Testing whether energies add for a Coulomb-plus-linear potential in three dimensions

(a) A particle in three dimensions has H = −∇² + V with V = r − 10/r (ħ²/2m = 1). E₀ is its lowest energy with angular momentum ℓ = 3. Writing ψ = r³Yf(r), with Y a spherical harmonic, makes f a radial function in 9 dimensions, with ∇²f = f″ + 8f′/r and weight r⁸. Let e₁ and e₂ be the corresponding energies with V replaced by V₁ = r and by V₂ = −10/r. Prove or refute the claim E₀ ≥ e₁ + e₂.
(b) As in (a), with V = 2r − 10/r, V₁ = −10/r and V₂ = 2r.
(c) As in (a), with V = 9r − 10/r, V₁ = −10/r and V₂ = 9r.

Bounds are rounded outwards (lower ones down, upper ones up). Percentages and bounds on e₁ + e₂ come from the rounded numbers as printed.

(a) Adding the two Hamiltonians counts the kinetic energy twice, so the claim is not automatic. For real W(r), integrating ‖f′ + Wf‖² by parts gives H = A†A + U, with A = d/dr + W and U = V + div W − W², where div W = W′ + 8W/r (it is enough to treat f that vanish near r = 0). As A†A ≥ 0, H ≥ inf U, and a number lies under U if the difference can be written with no negative term.

For V₁. With W = a, U = r − a² + 8a/r, and inf U is largest near a = 1.26. For W = 1,
  div W = 8/r and W² = 1
  U = r − 1 + 8/r
  r(U − 37/8) = r² − 45r/8 + 8 = (r − 45/16)² + 23/256 ≥ 0
so e₁ ≥ 37/8 > 4.62.

For V₂. With W = a, U = −a² + (8a − 10)/r, and inf U is largest near a = 1.25. For W = 5/4,
  div W = 10/r and W² = 25/16
  U = −25/16
so e₂ ≥ −25/16 > −1.57.

For V. Take f = φ = r^(3/2) e^(−5r/2), so that f′/φ = 3/(2r) − 5/2. Averaging over the normalized φ², ⟨rⁿ⁺¹⟩/⟨rⁿ⟩ = (n + 12)/5, so ⟨1/r²⟩ = 5/22, ⟨1/r⟩ = 5/11 and ⟨r⟩ = 12/5. Then
  kinetic = ⟨25/4 − 15/(2r) + 9/(4r²)⟩ = 25/4 − 75/22 + 45/88 = 295/88
  potential = ⟨r − 10/r⟩ = 12/5 − 50/11 = −118/55
and E₀ ≤ 295/88 − 118/55 = 531/440 < 1.21.

So E₀ ≤ 1.21 < 3.05 ≤ e₁ + e₂, and the claim is false. Numerically (uncertified) e₁ ≈ 5.051, e₂ ≈ −1.562 and E₀ ≈ 1.195, so the sum is off by 65% of the kinetic energy (3.51).

(b) For V₁. With W = a, U = −a² + (8a − 10)/r, and inf U is largest near a = 1.25. For W = 5/4,
  div W = 10/r and W² = 25/16
  U = −25/16
so e₁ ≥ −25/16 > −1.57.

For V₂. With W = a, U = 2r − a² + 8a/r, and inf U is largest near a = 1.59. For W = 3/2,
  div W = 12/r and W² = 9/4
  U = 2r − 9/4 + 12/r
  r(U − 15/2) = 2r² − 39r/4 + 12 = 2(r − 39/16)² + 15/128 ≥ 0
so e₂ ≥ 15/2 = 7.5.

For V. Take f = φ = r^(3/2) e^(−3r), so that f′/φ = 3/(2r) − 3. Averaging over the normalized φ², ⟨rⁿ⁺¹⟩/⟨rⁿ⟩ = (n + 12)/6, so ⟨1/r²⟩ = 18/55, ⟨1/r⟩ = 6/11 and ⟨r⟩ = 2. Then
  kinetic = ⟨9 − 9/r + 9/(4r²)⟩ = 9 − 54/11 + 81/110 = 531/110
  potential = ⟨2r − 10/r⟩ = 4 − 60/11 = −16/11
and E₀ ≤ 531/110 − 16/11 = 371/110 < 3.38.

So E₀ ≤ 3.38 < 5.93 ≤ e₁ + e₂, and the claim is false. Numerically (uncertified) e₁ ≈ −1.562, e₂ ≈ 8.018 and E₀ ≈ 3.363, so the sum is off by 66% of the kinetic energy (4.72).

(c) For V₁. With W = a, U = −a² + (8a − 10)/r, and inf U is largest near a = 1.25. For W = 5/4,
  div W = 10/r and W² = 25/16
  U = −25/16
so e₁ ≥ −25/16 > −1.57.

For V₂. With W = a, U = 9r − a² + 8a/r, and inf U is largest near a = 2.62. For W = 3,
  div W = 24/r and W² = 9
  U = 9r − 9 + 24/r
  r(U − 61/3) = 9r² − 88r/3 + 24 = 9(r − 44/27)² + 8/81 ≥ 0
so e₂ ≥ 61/3 > 20.33.

For V. Take f = φ = r e^(−4r), so that f′/φ = 1/r − 4. Averaging over the normalized φ², ⟨rⁿ⁺¹⟩/⟨rⁿ⟩ = (n + 11)/8, so ⟨1/r²⟩ = 32/45, ⟨1/r⟩ = 4/5 and ⟨r⟩ = 11/8. Then
  kinetic = ⟨16 − 8/r + 1/r²⟩ = 16 − 32/5 + 32/45 = 464/45
  potential = ⟨9r − 10/r⟩ = 99/8 − 8 = 35/8
and E₀ ≤ 464/45 + 35/8 = 5287/360 < 14.69.

So E₀ ≤ 14.69 < 18.76 ≤ e₁ + e₂, and the claim is false. Numerically (uncertified) e₁ ≈ −1.562, e₂ ≈ 21.854 and E₀ ≈ 14.628, so the sum is off by 56% of the kinetic energy (10.1).